A Delsarte–Yudin test of the axes through a cyclic code of length 8 and dimension 4 over GF(3) as a ground state of 1/r⁴ on ℝP¹⁵

N = 81 undirected axes in ℝ¹⁶ act as classical particles. Two at an angle θ have the distance r = sin θ. The energy E sums 1/r⁴ over all 3240 pairs, and E₀ is its minimum. The candidate is the axes through the sequences of length 8 over GF(3) that obey the linear recurrence with characteristic polynomial z⁴ + z³ + z + 2, with each symbol replaced by a vertex of an equilateral triangle centred at 0 and the whole vector normalized.

Bounds are rounded outwards (lower ones down, upper ones up). Unlike other decimals, differences from a bound (also as percentages) use its printed value, and shares of the slack are rounded so that they add up.

Words that differ in w places have the inner product 1 − (3/16)w. The code is linear, and listing it gives each word's partners as 20 at w = 4, 32 at w = 5, 8 at w = 6, 16 at w = 7, 4 at w = 8. For axes these inner products are squared.

With t = cos²θ, a pair has f(t) = 1/(1 − t)². The zonal polynomials of ℝP¹⁵ are P₁ = (16t − 1)/15, P₂ = (120t² − 36t + 1)/85, P₃ = (704t³ − 440t² + 60t − 1)/323, … Decimals are calculated from unrounded values, and then rounded.
t | partners n | f | P₁ | P₂ | P₃
1/256 | 32 | 65536/65025 | −1/16 | 83/8192 | −0.0023910
1/64 | 8 | 4096/3969 | −1/20 | 239/43520 | −685/1323008
1/16 | 20 | 256/225 | 0 | −5/544 | 77/20672
25/256 | 16 | 65536/53361 | 3/80 | −11233/696320 | 0.0040832
1/4 | 4 | 16/9 | 1/5 | −1/170 | −5/646
So E/N = ½ Σ n f = 45.0124. The candidate's structure factors S_k = 1 + Σ n P_k are S₁ = 0, S₂ = 7857/8704, S₃ = 1.0282, so it's a 1-design. Any configuration's S_k are sums of squares, and for h = Σ c_k P_k,
2E/N = 81c₀ − h(1) + Σ n (f − h) + Σ_(k≥1) c_k S_k.
A bound needs h ≤ f and c₁, c₂, … ≥ 0.

With S₁ = 0 the 80 partners have the mean t = 13/256, so Jensen's inequality suggests a tangent nearby. At t = 1/20, f = 400/361 and f′ = 16000/6859, so the tangent is h = 7800/6859 + (15000/6859) P₁. The slack f − h = (400/6859)(t − 1/20)²(59 − 40t)/(1 − t)² is nonnegative on [0, 1). Hence E₀/N ≥ (81c₀ − h(1))/2 = (81 × 7800/6859 − 1200/361)/2, and
44.394 ≤ E₀/N ≤ 45.013.

These bounds differ by 0.619, which is 31% of the 1.98 saved over random positions. Of the slack, 19.0% comes from t = 1/256, 2.7% from t = 1/64, 1.0% from t = 1/16, 11.6% from t = 25/256 and 65.7% from t = 1/4. The candidate is not a ground state: numerical descent reaches a verified E/N ≤ 44.483, which is below the candidate's E/N by 0.529, or 85% of the gap. So 44.394 ≤ E₀/N ≤ 44.483.